A particle in a polyiamond of 33 triangles

·· ·· ·· ·· ·· ·· ·· ▲A ··
·· ·· ·· ▼B ▲C ▼D ▲E ▼F ▲G
▼H ▲I ▼J ▲K ▼L ▲M ▼N ▲O ··
▲P ▼Q ▲R ▼S ▲T ▼U ▲V ▼W ▲X
▼Y ▲Z ▼a ·· ▼b ▲c ▼d ·· ··
·· ▼e ▲f ·· ·· ▼g ·· ·· ··

These equilateral triangles of side 1 are joined along their common edges. Bound the lowest eigenvalue λ₁ of the continuum −∇² with hard walls. Where is the particle?

Bounds are rounded outwards (lower ones down, upper ones up), and the tabulated levels μ are rounded down. Gaps come from the printed bounds.

The area is 33√3/4, so Faber–Krahn gives λ₁ ≥ 1.271. Along the three lattice directions, chord lengths ℓ are at most (5, 5, 4) in S; (5, 4, 4) in K, L, T and U; (4, 4, 4) in M. Each chord costs at least π²/ℓ², |∇ψ|² is 2/3 of the three squared derivatives' sum, and no triangle, listed or not, has a smaller Σ1/ℓ² than the first, so λ₁ ≥ (2π²/3)(1/25 + 1/25 + 1/16) ≥ 0.9376.

Crouzeix–Raviart functions are linear on each triangle and match only at edge midpoints. Their lowest level μ obeys μu = 16u − 4s, where s sums u over the other edges of an edge's two triangles. By Collatz–Wielandt, the largest s/u for any positive u on the 38 inner edges bounds μ from below:

edge | u | s | s/u ≤
AF | 11 | 27 + 11 = 38 | 3.455
BC | 24 | 30 + 54 = 84 | 3.500
CD | 30 | 24 + 54 + 29 = 107 | 3.567
CL | 54 | 24 + 30 + 66 + 73 = 193 | 3.575
DE | 29 | 30 + 27 + 45 = 102 | 3.518
EF | 27 | 11 + 29 + 45 + 11 = 96 | 3.556
EN | 45 | 29 + 27 + 65 + 39 = 160 | 3.556
FG | 11 | 11 + 27 = 38 | 3.455
HI | 15 | 25 + 28 = 53 | 3.534
IJ | 25 | 15 + 28 + 44 = 87 | 3.480
IQ | 28 | 15 + 25 + 21 + 38 = 99 | 3.536
JK | 44 | 25 + 66 + 65 = 156 | 3.546
KL | 66 | 54 + 44 + 65 + 73 = 236 | 3.576
KS | 65 | 44 + 66 + 56 + 66 = 232 | 3.570
LM | 73 | 54 + 66 + 65 + 75 = 260 | 3.562
MN | 65 | 45 + 73 + 75 + 39 = 232 | 3.570
MU | 75 | 73 + 65 + 69 + 61 = 268 | 3.574
NO | 39 | 45 + 65 + 28 = 138 | 3.539
OW | 28 | 39 + 40 + 20 = 99 | 3.536
PQ | 21 | 28 + 9 + 38 = 75 | 3.572
PY | 9 | 21 + 9 = 30 | 3.334
QR | 38 | 28 + 21 + 56 + 30 = 135 | 3.553
RS | 56 | 65 + 38 + 30 + 66 = 199 | 3.554
Ra | 30 | 38 + 56 + 13 = 107 | 3.567
ST | 66 | 65 + 56 + 69 + 44 = 234 | 3.546
TU | 69 | 75 + 66 + 44 + 61 = 246 | 3.566
Tb | 44 | 66 + 69 + 21 = 156 | 3.546
UV | 61 | 75 + 69 + 40 + 34 = 218 | 3.574
VW | 40 | 28 + 61 + 34 + 20 = 143 | 3.575
Vd | 34 | 61 + 40 + 19 = 120 | 3.530
WX | 20 | 28 + 40 = 68 | 3.400
YZ | 9 | 9 + 13 + 7 = 29 | 3.223
Za | 13 | 30 + 9 + 7 = 46 | 3.539
Ze | 7 | 9 + 13 + 2 = 24 | 3.429
bc | 21 | 44 + 19 + 12 = 75 | 3.572
cd | 19 | 34 + 21 + 12 = 67 | 3.527
cg | 12 | 21 + 19 = 40 | 3.334
ef | 2 | 7 | 3.500

So μ ≥ 16 − 4×118/33 = 56/33, from KL. Liu's bound 1/λ₁ ≤ 1/μ + (0.1893h)² allows for what such functions miss on triangles of side h. With h = 1 it gives λ₁ ≥ 1.599. From above, take a continuous piecewise linear ψ with these values on the lattice with h = 1/2, where dots lie on the wall:

                                 ·
                               ·   ·
             ·   ·   ·   ·   ·   1   ·
               ·   3   6   6   3   1   ·
 ·   ·   ·   ·   ·  10  12   9   ·   ·   ·
   ·   2   5   8  13  17  16   9   ·
     ·   5   9  13  18  19  15   7   ·
   ·   3   7   9  13  17  16   9   3   ·
 ·   2   4   4   ·   9  12   8   ·   ·   ·
   ·   2   2   ·   ·   5   5   ·
     ·   1   ·       ·   2   ·
       ·   0   ·       ·   ·
         ·   ·   ·       ·

With Σψ² = 3870 and Σψψ′ = 9953 over neighbouring pairs, λ₁ ≤ 32(11610 − 9953)/(11610 + 9953) ≤ 2.460. On finer meshes, the same two methods give:

h | edges | μ | lower | upper | gap/upper | time
1/2 | 175 | 2.021 | 1.985 | 2.449 | 19% | 10 ms
1/4 | 746 | 2.125 | 2.114 | 2.287 | 7.6% | 20 ms
1/8 | 3076 | 2.16767 | 2.165 | 2.233 | 3.0% | 50 ms
1/16 | 12488 | 2.185 | 2.184 | 2.212 | 1.3% | 0.8 s (also bounding λ₂ to λ₅)

Given λ₂ ≥ 4 from the last mesh, Lehmann–Goerisch with 2949 quartic functions narrows this to 2.19801 ≤ λ₁ ≤ 2.19816.

From the largest down, the probabilities in the best trial state, and in brackets those of the Crouzeix–Raviart eigenvector at h = 1 (both uncertified), are M 14.8% (12.4%), U 14.1% (11.5%), L 9.9% (10.3%), T 8.9% (8.8%), S 8.1% (9.2%), K 7.6% (8.4%), N 6.8% (6.2%), V 6.2% (5.2%), R 2.8% (4.2%), C 2.7% (3.6%), W 2.5% (2.1%), E 2.4% (2.8%) and the other 21 together 13.2% (15.3%).